Cutting planes from counting electrons and coupling spins: 5 electrons in 4 orbitals of the radical O[C]=CO with its O1–C2–C3–O4 dihedral at 160°

The radical C₂H₃O₂ (SMILES O[C]=CO, with its heavy atoms numbered from the left), turned about its C2–C3 bond so that the dihedral O1–C2–C3–O4 is 160° (from 173°). Bond lengths in Å: C2–C3 1.32. We keep 5 electrons in 4 localized ROHF/6-31G orbitals of the doublet, and freeze the other 26. Filled in the mean field: 1 = p(O1), 2 = π(C2–C3). Half filled: 3 = sp(C2). Empty: 4 = π*(C2–C3).

H = Σ h_pq E_pq + ½ Σ (pq|rs)(E_pq E_rs − δ_qr E_ps), where E_pq = a_p†a_q + b_p†b_q, and a and b annihilate up and down electrons. Our bounds are for this finite model, defined by these rounded integrals, with h_pq = h_qp, (pq|rs) = (qp|rs) = (rs|pq) and all others zero. All energies are in millihartree.
h11 = −2181, h22 = −1833, h33 = −1913, h44 = −1534, h12 = −112, h13 = 13, h14 = 34, h23 = 4, h24 = −221, h34 = −7
(11|11) = 742, (11|22) = 275, (11|33) = 338, (11|44) = 308, (22|22) = 470, (22|33) = 407, (22|44) = 467, (33|33) = 590, (33|44) = 428, (44|44) = 489
(12|12) = 6, (13|13) = 13, (14|14) = 26, (23|23) = 21, (24|24) = 138, (34|34) = 27
(11|12) = 12, (11|13) = 49, (11|14) = −89, (11|23) = −1, (11|24) = 64, (11|34) = −5, (22|12) = −1, (22|13) = −17, (22|14) = 33, (22|23) = −2, (22|24) = −3, (22|34) = 1, (33|12) = 18, (33|13) = −30, (33|14) = 15, (33|23) = −3, (33|24) = 106, (33|34) = 3, (44|12) = 1, (44|13) = −15, (44|14) = 29, (44|23) = −1, (44|24) = 4, (44|34) = 1
(12|13) = −2, (12|23) = −2, (12|24) = 24, (12|34) = −2, (13|14) = −13, (13|23) = 3, (13|24) = −7, (13|34) = 2, (14|23) = −2, (14|24) = −9, (14|34) = −1, (23|24) = −2, (23|34) = 21

How far can a lower bound on the energy E of the lowest doublet be raised by linear inequalities that can be derived by hand, with no new matrix conditions? The variational 2-RDM (two-electron reduced density matrix) lower bound, or bootstrap, is a semidefinite program. Its unknowns are the one- and two-body moments (expectation values), and it minimizes ⟨H⟩ under conditions that the true state meets. The moments that it finds, the minimizer, need not be those of any state. They can be taken real, and averaged over spin rotations. For an open shell, averaging over rotations makes the program smaller but the bound weaker. We start with the sum rules ⟨N⟩ = 5, ⟨E_pq N⟩ = 5⟨E_pq⟩ and ⟨S²⟩ = ¾, and with ⟨O†O⟩ ≥ 0 for every O that removes two electrons (the P condition), adds two (Q) or moves one (G). At each step we try several further conditions, and keep the cheapest that gains at least nine tenths as much as the best.

For orbital 1, say, n1 = E11, m1 = 2 − n1, q1 = n1 − 1, S1 is its spin, and z1, s1 and d1 project on zero, single and double occupation. A configuration lists the number of electrons in each orbital. The upper bound comes from a trial state, here the lowest doublet eigenvector, at −6214.522. Its main configurations, with their weights rounded down, are 2210 95.4%, 2012 3.3%, 2111 1.0%, 1112 0.12%, 0212 0.02%. Numbers are computed in floating point unless they are called proved. Proved bounds are rounded outwards. Unproved energies and gains can be off by 1 in their last digit, as we round them so that they add up. Working uses the printed numbers, an expectation value given without working uses the unrounded moments, and a 0 may be a small number rounded.

Step 1. P, Q and G give −6215.878, which leaves a gap of 1.356. We show a few of the moments, rounded, in units of 10⁻⁴. We mostly pick ones that differ a lot from the trial state's, or that a test below depends on.
moment | meaning | trial state | minimizer
d4 | π*(C2–C3) doubly occupied | 348 | 412
m2n4 | holes in π(C2–C3) times electrons in π*(C2–C3) | 1461 | 1625
q3n4 | excess electrons in sp(C2) times electrons in π*(C2–C3) | 1 | 0
S3·S4 | spin correlation of sp(C2) and π*(C2–C3) | −46 | 34
E42 | an electron from π(C2–C3) to π*(C2–C3) | 87 | 75
E43² | a pair from sp(C2) to π*(C2–C3) | 0 | −65
E32E43 | electrons from π(C2–C3) to sp(C2) and from sp(C2) to π*(C2–C3) | −1504 | −1896
Against the trial state, the minimizer changes the terms of H that move no electrons by +3.04. Among the others, it saves most on moving an electron from π(C2–C3) to π*(C2–C3) (−2.18), then a pair from π(C2–C3) to π*(C2–C3) (−1.41).

To find the numbered tests, we scan thousands of simple inequalities at the minimizer, and pick a few that it breaks, favouring short ones with a large estimated gain.

(1) Let F be the part of H on π(C2–C3), sp(C2) and π*(C2–C3), with the mean field of electrons outside (2 in orbital 1), which makes h22 = −1289, h33 = −1250, h44 = −944, h23 = 4, h24 = −93 and h34 = −4.
Diagonalizing it for each number of electrons and spin that can occur there, and rounding down to eighths, shows that F is at least: (0, 0) 0, (1, ½) −1312.625, (2, 0) −2160.375, (2, 1) −2153.25, (3, ½) −2592.875, (3, 3/2) −2367, (4, 0) −2479.375, (4, 1) −2312.625, (5, ½) −1774.25, (6, 0) −581.
With X = n2 + n3 + n4 − 3 and T = S2 + S3 + S4, it follows that F ≥ L = −2649.375 − 69 X + 239 X² + 75 T². This is a subsystem constraint.
As plain numbers, the minimizer has ⟨F⟩ = −2592.49, ⟨X⟩ = 0.0029, ⟨X²⟩ = 0.004 and ⟨T²⟩ = 0.7519, so ⟨F − L⟩ = −2592.49 + 2649.375 + 69(0.0029) − 239(0.004) − 75(0.7519) ≈ −0.26, which is impossible. The trial state gives 1.02. Mixing in 0.26/1.28 ≈ 20% of the trial state would repair it, so alone it can close at most that much of the gap.

(2) An orbital that is empty or doubly occupied acts as a spin ½ (Anderson's pseudospin), which adding a pair flips. W = ¼[(n3 − 1)(n4 − 1) − (E34² + E43²)] is a product of the pseudospins of sp(C2) and π*(C2–C3). It is ¼ or −¾ if neither is singly occupied, and otherwise 0. So W ≤ ¼(1 − s3).
⟨¼(1 − s3) − W⟩ = ⟨¼ + ¼ q3 − ¼ s3 − ¼ q3n4 + ½ E43²⟩ = 2500 + ¼(24) − ¼(9971) − ¼(0) + ½(−65) = −19.25, which is impossible. The trial state gives 0.7.

(3) An odd number of electrons in p(O1), π(C2–C3), sp(C2) and π*(C2–C3) leaves a net spin. With Y = m1 + m2 − q3 − n4 and T = S1 + S2 + S3 − S4, Y + 2Tz is odd, so its square is at least 1, and averaging over rotations gives 3Y² + 4T² ≥ 3.
⟨Y²⟩ = ⟨1 + m1 + m2 + n4 + 2 z1 + 2 z2 − s3 + 2 d4 + 2 m1m2 − 2 m1q3 − 2 m1n4 − 2 m2q3 − 2 m2n4 + 2 q3n4⟩ = 10000 + 29 + 846 + 851 + 2(6) + 2(388) − 9971 + 2(412) + 2(22) − 2(11) − 2(51) − 2(18) − 2(1625) + 2(0) = 1
⟨T²⟩ = ⟨¾ s1 + ¾ s2 + ¾ s3 + ¾ s4 + 2 S1·S2 + 2 S1·S3 − 2 S1·S4 + 2 S2·S3 − 2 S2·S4 − 2 S3·S4⟩ = ¾(18) + ¾(71) + ¾(9971) + ¾(27) + 2(−13) + 2(−3) − 2(0) + 2(−60) − 2(9) − 2(34) ≈ 7327
⟨3Y² + 4T² − 3⟩ = 3(1) + 4(7327) − 30000 = −689, which is impossible. The trial state gives 321. So alone it can close at most 689/1010 ≈ 68% of the gap.

A triangle inequality says that the probabilities of an occupation pattern on three spin orbitals and of its opposite have a nonnegative sum.
A condition's cost is its number of Lagrange multipliers: one for an equation or inequality, and r(r + 1)/2 for each spin block with r rows, which makes 424 for P, Q and G. Its gain is the rise in the bound when we add it and solve again.
condition | cost | gain
(1) alone | 1 | 0.032
(2) alone | 1 | 0.078
(3) alone | 1 | 0.057
(3) for every choice of orbitals | 4 | 0.057
(2) for every choice of orbitals | 12 | 0.078
all triangle inequalities | 112 | 0.045
We keep (2) alone, and the gap falls to 1.278.

Step 2.
moment | meaning | trial state | minimizer
d4 | π*(C2–C3) doubly occupied | 348 | 407
z2 | π(C2–C3) empty | 332 | 386
S3·S4 | spin correlation of sp(C2) and π*(C2–C3) | −46 | 34
E42 | an electron from π(C2–C3) to π*(C2–C3) | 87 | 78
E42² | a pair from π(C2–C3) to π*(C2–C3) | −3562 | −3657

(4) W = S1·S4 − 3 S3·S4 vanishes unless π*(C2–C3) has an unpaired electron. If only orbital 1 has one too, W ≥ −¾, and if only 3 has, W ≥ −¾. If both have, W is −½ in the quartet and ½ ± ½√13 in the doublets. So, rounding down, W ≥ −(11/8) s4.
⟨(11/8) s4 + S1·S4 − 3 S3·S4⟩ = (11/8)(36) + 0 − 3(34) = −52.5, which is impossible. The trial state gives 287. So alone it can close at most 52.5/339.5 ≈ 15% of the gap.

condition | cost | gain
(4) alone | 1 | 0.009
(3) alone | 1 | 0.036
(3) for every choice of orbitals | 4 | 0.036
(4) for every choice of orbitals | 24 | 0.009
We keep (3) alone, and the gap falls to 1.242.

Step 3.
moment | meaning | trial state | minimizer
d4 | π*(C2–C3) doubly occupied | 348 | 417
q3 | excess electrons in sp(C2) | 2 | 20
S2·S3 | spin correlation of π(C2–C3) and sp(C2) | −59 | −24
S3·S4 | spin correlation of sp(C2) and π*(C2–C3) | −46 | −10
E42 | an electron from π(C2–C3) to π*(C2–C3) | 87 | 67

(5) W = ¼[(n2 − 1)(n3 − 1) − (E23² + E32²)] is a product of the pseudospins of π(C2–C3) and sp(C2). It is ¼ or −¾ if neither is singly occupied, and otherwise 0. So W ≤ ¼(1 − s3).
⟨¼(1 − s3) − W⟩ = ⟨¼ − ¼ q3 − ¼ s3 + ¼ m2q3 + ½ E32²⟩ = 2500 − ¼(20) − ¼(9977) + ¼(1) + ½(−8) = −3, which is impossible. The trial state gives 0.4.

(6) The spin of π(C2–C3) can couple to π*(C2–C3) only while that holds one electron, and S2·S4 is −¾ in a singlet and ¼ in a triplet. So S2·S4 ≤ ¼ s4.
⟨¼ s4 − S2·S4⟩ = ¼(21) − 11 = −5.75, which is impossible. The trial state gives 1.8. So alone it can close at most 5.75/7.55 ≈ 76% of the gap.

(7) An odd number of electrons in p(O1) and π*(C2–C3) leaves a net spin. With Y = m1 − 2 q3 − n4 + 1 and T = S1 + S4, Y + 2Tz is odd, so 3Y² + 4T² ≥ 3.
⟨Y²⟩ = ⟨5 + 3 m1 − 4 q3 − n4 + 2 z1 − 4 s3 + 2 d4 − 4 m1q3 − 2 m1n4 + 4 q3n4⟩ = 50000 + 3(28) − 4(20) − 854 + 2(5) − 4(9977) + 2(417) − 4(10) − 2(50) + 4(−13) = 9894
⟨T²⟩ = ⟨¾ s1 + ¾ s4 + 2 S1·S4⟩ = ¾(18) + ¾(21) + 2(−1) = 27.25
⟨3Y² + 4T² − 3⟩ = 3(9894) + 4(27.25) − 30000 = −209, which is impossible. The trial state gives 15.5.

condition | cost | gain
(5) alone | 1 | 0.007
(6) alone | 1 | 0.028
(7) alone | 1 | 0.019
(4) alone | 1 | 0.000
(5), (6) and (7) | 3 | 0.031
(5) for every choice of orbitals | 12 | 0.007
(6) for every choice of orbitals | 12 | 0.028
(7) for every choice of orbitals | 12 | 0.019
(4) for every choice of orbitals | 24 | 0.006
We keep (6) alone, and the gap falls to 1.214.

One more scan finds no promising inequality that differs much from the earlier tests, so we stop.

Erdahl's T1 condition is ⟨O†O + OO†⟩ ≥ 0 for any sum O of products of three annihilators. The three-body terms cancel. T2 is like T1, but for products of a creator followed by two annihilators. T2′ extends T2 by letting each of its two squares add its own single annihilators, on any of the same orbitals, to O.
These three additions cost 3, and close 10% of the gap. Leaving out each addition in turn would lose 0.049, 0.062 and 0.028. For comparison, P, Q and G would leave 0.072 with all of T1 at a cost of 220, or 0.000 with all of T2′ at a cost of 2928. On top of all of T2′, our inequalities would add next to nothing.

For the member of the multiplet with Sz = S, which S₊ annihilates, instead of the average over rotations, P, Q and G alone would cost 1156 and leave an energy gap of 0.000.

For the conditions that we kept, the Lagrange multipliers write H as a constant plus terms with nonnegative expectation values (a sum-of-squares certificate, too long to print). Rounding them and the trial state, checking in exact arithmetic and rounding the result outwards proves −6215.737 ≤ E ≤ −6214.522.
Evaluating the certificate in the trial state shows where the remaining gap is, rounded so as to add up: 0.054 in P, 0.128 in Q, 0.967 in G, 0.003 in (2), 0.045 in (3) and 0.017 in (6).